Temple and Lehmann bounds for a hypernuclear Woods–Saxon well in the s wave

In the continuum in three dimensions, H = −18∇² + V(r), in MeV and fm, with V(r) = −28/(1 + e^((r − 2.5)/0.625)). Bound the lowest level E with ℓ = 0, using N-term polynomials in r times r e^(−0.6r) or in r² times r e^(−0.15r²) as reduced radial functions. Errors are relative to the binding energy.

Bounds are rounded outwards (lower ones down, upper ones up). Errors and the gap come from the printed numbers.

Temple's bound, E ≥ ⟨H⟩ − σ²/(ρ − ⟨H⟩) with σ² = ⟨H²⟩ − ⟨H⟩², follows from (H − E)(H − ρ) ≥ 0. It needs a ρ above ⟨H⟩ and no higher than the rest of this sector's spectrum. Bargmann's limit on the number of levels, ∫ r max(−V, 0) dr/18 ≈ 5.850, doesn't exclude a second one, but a validated node count does, so ρ = 0. For reference, node counting gives −9.7722049 < E < −9.7722048. The tables give the N-term Ritz upper bound, that state's variance and Temple bound, and Lehmann's lower bound. Brackets give errors from the middle of the node count's interval.

For u = r e^(−0.6r), Hu/u = 21.6/r − 6.48 − 28/(1 + e^(1.6r − 4)). ⟨1/r⟩ = 3/5 = 0.6 and ⟨1/(1 + e^(1.6r − 4))⟩ ≈ 0.5390574, so ⟨H⟩ ≈ −8.61361. The square is 466.56/r² − 279.936/r + 41.9904 − 1209.6/(r(1 + e^(1.6r − 4))) + 362.88/(1 + e^(1.6r − 4)) + 784/(1 + e^(1.6r − 4))², so ⟨H²⟩ ≈ 335.923 − 167.962 + 41.990 − 528.697 + 195.613 + 311.245 ≈ 188.11 and σ² ≈ 113.92. Temple subtracts 113.92/8.6136 ≈ 13.23.
With u normalized and ru added, the matrices of 1, H and H² are S ≈ [[1, 2.5], [2.5, 8.33333]], H ≈ [[−8.61361, −20.0007], [−20.0007, −34.4293]] and G ≈ [[188.113, 68.9686], [68.9686, 712.507]]. From the unrounded entries, Ritz's equation is λ² + 2.97877λ − 49.6647 ≈ 0. Lehmann's bound, the best Temple bound in the span, is the root below ρ of det(G − ρH − λ(H − ρS)), here λ² − 95.2468λ − 1249.42 ≈ 0.
N | Ritz | its σ² | its Temple bound | Lehmann
1 | −8.61 (12%) | 114 | −21.9 (124%) | −21.9 (124%)
2 | −8.69 (11%) | 157 | −26.8 (174%) | −11.69 (20%)
3 | −9.21 (5.8%) | 44.4 | −14.04 (44%) | −10.71 (9.6%)
4 | −9.629 (1.5%) | 6.88 | −10.35 (5.9%) | −10.31 (5.5%)
6 | −9.725 (0.48%) | 22.14 | −12.01 (23%) | −10.10 (3.4%)
8 | −9.753 (0.20%) | 2.95 | −10.06 (2.9%) | −9.838 (0.67%)
At N = 8 (1.8 s), the Ritz state's innermost 1% of probability carries 58% of σ², and its outermost 1% carries 6%.

For u = r e^(−0.15r²), Hu/u = 16.2 − 1.62r² − 28/(1 + e^(1.6r − 4)). ⟨r²⟩ = 5 and ⟨1/(1 + e^(1.6r − 4))⟩ ≈ 0.6338264, so ⟨H⟩ ≈ −9.64714. The square is 262.44 − 52.488r² + 2.6244r⁴ − 907.2/(1 + e^(1.6r − 4)) + 90.72r²/(1 + e^(1.6r − 4)) + 784/(1 + e^(1.6r − 4))², so ⟨H²⟩ ≈ 262.4400 − 262.4400 + 109.3500 − 575.0073 + 197.5710 + 365.0050 ≈ 96.9187 and σ² ≈ 3.851. Temple subtracts 3.851/9.647 ≈ 0.3992.
Adding r²u gives S ≈ [[1, 5], [5, 41.6667]], H ≈ [[−9.64714, −47.4787], [−47.4787, −86.2759]] and G ≈ [[96.9187, 525.899], [525.899, 4838.63]]. From the unrounded entries, Ritz's equation is λ² + 0.8071829λ − 85.31467 ≈ 0. Lehmann's is λ² − 3.58864λ − 135.300 ≈ 0.
N | Ritz | its σ² | its Temple bound | Lehmann
1 | −9.647 (1.3%) | 3.85 | −10.05 (2.8%) | −10.05 (2.8%)
2 | −9.648 (1.3%) | 3.61 | −10.03 (2.6%) | −9.98 (2.1%)
3 | −9.7587 (0.14%) | 0.502 | −9.811 (0.40%) | −9.799 (0.27%)
4 | −9.7686 (0.037%) | 0.176 | −9.787 (0.15%) | −9.785 (0.13%)
6 | −9.77185 (0.0036%) | 0.0248 | −9.7744 (0.022%) | −9.7744 (0.022%)
8 | −9.772159 (0.00047%) | 0.00276 | −9.77245 (0.0025%) | −9.77241 (0.0021%)
At N = 8 (2.1 s), the Ritz state's innermost 1% of probability carries 15% of σ², and its outermost 1% carries 47%.

With ρ = 0, the tables give at best −9.77241 ≤ E ≤ −9.772159, a gap of 0.0026%.